Delsarte–Yudin and Cohn–Woo three-point bounds for 25 axes on ℝP⁴ with the Yukawa repulsion exp(−2r)/r

N = 25 undirected axes in ℝ⁵ act as classical particles. Two at an angle θ have the distance r = sin θ. The energy E sums exp(−2r)/r over all 300 pairs, and E₀ is its minimum.

Bounds are rounded outwards (lower ones down, upper ones up). The percentages that pairs and triples leave or close come from the printed bounds.

Write exp(−2r)/r as f(t), with t = cos²θ. The zonal polynomials of ℝP⁴ are P₁ = (5t − 1)/4, P₂ = (21t² − 14t + 1)/8, P₃ = (429t³ − 495t² + 135t − 5)/64, P₄ = (2431t⁴ − 4004t³ + 2002t² − 308t + 7)/128, … By the addition theorem, each structure factor S_k = 1 + (2/25) Σ_pairs P_k(t) is a sum of squares. For h = Σ c_k P_k,
E = 312.5 c₀ − 12.5 h(1) + Σ_pairs (f − h) + 12.5 Σ_(k≥1) c_k S_k,
so E₀ ≥ 312.5 c₀ − 12.5 h(1) if h ≤ f and c₁, c₂, … ≥ 0.

Where should h touch f? The uniform moments are ⟨t^j⟩ = 1/5, 3/35, 1/21, … If S₁ to S_m vanished, a particle's 24 partners would have Σ t^j = 25⟨t^j⟩ − 1 = 4, 8/7, 4/21, … up to j = m. Rule m, the Gauss or Radau quadrature for these sums, puts w partners at each root t of a polynomial. As f's derivatives are nonnegative, its Hermite interpolant there is an h ≤ f. Each has c_k ≥ 0, and proves E₀ ≥ 12.5 Σ w f. The last column is the rule's own 1 + Σ w P_(m+1)(t), which no real configuration can make negative. All entries are calculated from the unrounded t and w.
m | polynomial | t (w) | f(t) | lower bound | S_(m+1)
1 | 6t − 1 | 1/6 (24) | 0.1765 | 52.94 | −1.3
2 | t(7t − 2) | 0 (10), 2/7 (14) | 0.1353, 0.2183 | 55.112 | 0.91
At m = 3, 21t² − 1 has a root outside (0, 1). Rule 2 has S₄ = 2.1, S₅ = −0.14, S₆ = 1.5, S₇ = 1.1, S₈ = 0.86. Imposing S_k ≥ 0 up to k = 14 gives 55.133.

For an explicit h of degree 2, round the nodes to 0, 0.3, 0.3 (doubled where h is tangent). Calculated unrounded and shown to 5 decimals, f's divided differences are
order 0: 0.13534, 0.22425, 0.22425
order 1: 0.29639, 0.42821
order 2: 0.43941
h = 0.13534 + 0.29639t + 0.43941t(t − 0.3)
= 0.13534 + 0.16457t + 0.43941t²
= 0.20591 + 0.36601 P₁ + 0.16739 P₂.
Here f − h = t(t − 0.3)² f⁽³⁾(ξ)/6 ≥ 0, h(1) = 0.73931 and E₀ ≥ 55.10.

Could real particles follow rule 2? Call its shells A, B. The polynomials ℓ_a = Σ ℓ_ak P_k that are 1 on shell a and 0 on the others are 0.3 − 2.8 P₁, 0.7 + 2.8 P₁. Sums of their products would be uniform averages, so a pair in shell c, at t, would carry 25 Σ ℓ_ak ℓ_bk P_k(t)/n_k − ℓ_a(1)δ_bc − ℓ_b(1)δ_ac triangles with the other sides a and b, where n_k = 1, 14 counts harmonics. The table uses the unrounded t and ℓ.
ab on c | Gram determinant (best signs) | count
AA on A | 1 | 3.75
AB on A | 0.714 | 5.25
BB on A | 0.429 | 8.75
AA on B | 0.714 | 3.75
AB on B | 0.429 | 6.25
BB on B | 0.448 | 6.75
The counts aren't all integers.

For three distinct particles x, y, z let u = x·y, v = x·z, p = y·z − uv and q = (1 − u²)(1 − v²). The zonal polynomials of the azimuths about x become Q₀ = 1, Q₁ = p, Q₂ = (4p² − q)/3, Q₃ = 2p³ − pq, Q₄ = (16p⁴ − 12p²q + q²)/5, Q₅ = (16p⁵ − 16p³q + 3pq²)/3, … Averaged over triples, for i, j of the parity of k, M_k[i, j] = 23⟨u^i v^j Q_k⟩ + ⟨u^(i+j) (1 − u²)^k⟩ is positive semidefinite, by the same addition theorem, and the Gram determinant requires q ≥ p². A semidefinite program adds this up to total degree D, and interval arithmetic verifies its bound.
D | moments | nearest shells t (w) with w > 0.06, uncertified | lower bound | seconds
8 | 14 | 0.005 (10.4), 0.29 (13.6) | no gain | 0.4
12 | 33 | 0 (9.2), 0.08 (1.6), 0.29 (12.8), 0.36 (0.5) | 55.1537 | 0.4
16 | 63 | 0 (7.5), 0.05 (3.2), 0.18 (1.4), 0.3 (11.9) | 55.1916 | 1.3
20 | 107 | 0.0001 (8.4), 0.06 (1.6), 0.14 (2.1), 0.3 (11.5), 0.37 (0.4) | 55.2005 | 4.9
24 | 168 | 0.0004 (8.3), 0.03 (1.1), 0.14 (3), 0.3 (11.6) | no gain | 39

The best of 1000 numerical descents has, numerically, 2 kinds of site (15 + 10). Its pairs lie at t = 0 (×105), 1/9 (×45), 1/4 (×60), 1/3 (×90), where f = 0.1353, 0.1609, 0.2043, 0.2392. Its verified energy gives 55.2005 ≤ E₀ ≤ 55.2422. Random positions average 69.42, so the correlation energy (the amount that the upper bound saves) is 14.18. Pairs alone leave 0.77% of the correlation energy. Triples close 0% of that at D = 8, 19.0% at D = 12, 53.7% at D = 16, 61.8% at D = 20 and 61.8% at D = 24, leaving 0.29%.

At D = 16 the gain over pairs (uncertified) falls to 87% without q ≥ p², 95% without M₀, 32% without M₁, 7% without M₂, 31% without M₃, 77% without M₄ and 63% without M₅. These tests don't cover the other constraints. At D = 20, S₁ to S₆ are 0.00017, 0.0032, 1.0, 1.9, 0.18, 1.2 in the relaxed optimum and 0, 0.0042, 1.0, 1.8, 0.25, 1.3 in the trial. On the trial, the certificate's slack comes from M₅ (55%), penalized triangles (23%), M₄ (15%) and smaller terms (7%). No pair's slack can exceed the gap, so interval bounds on it show that a ground state has every r ≥ 0.35.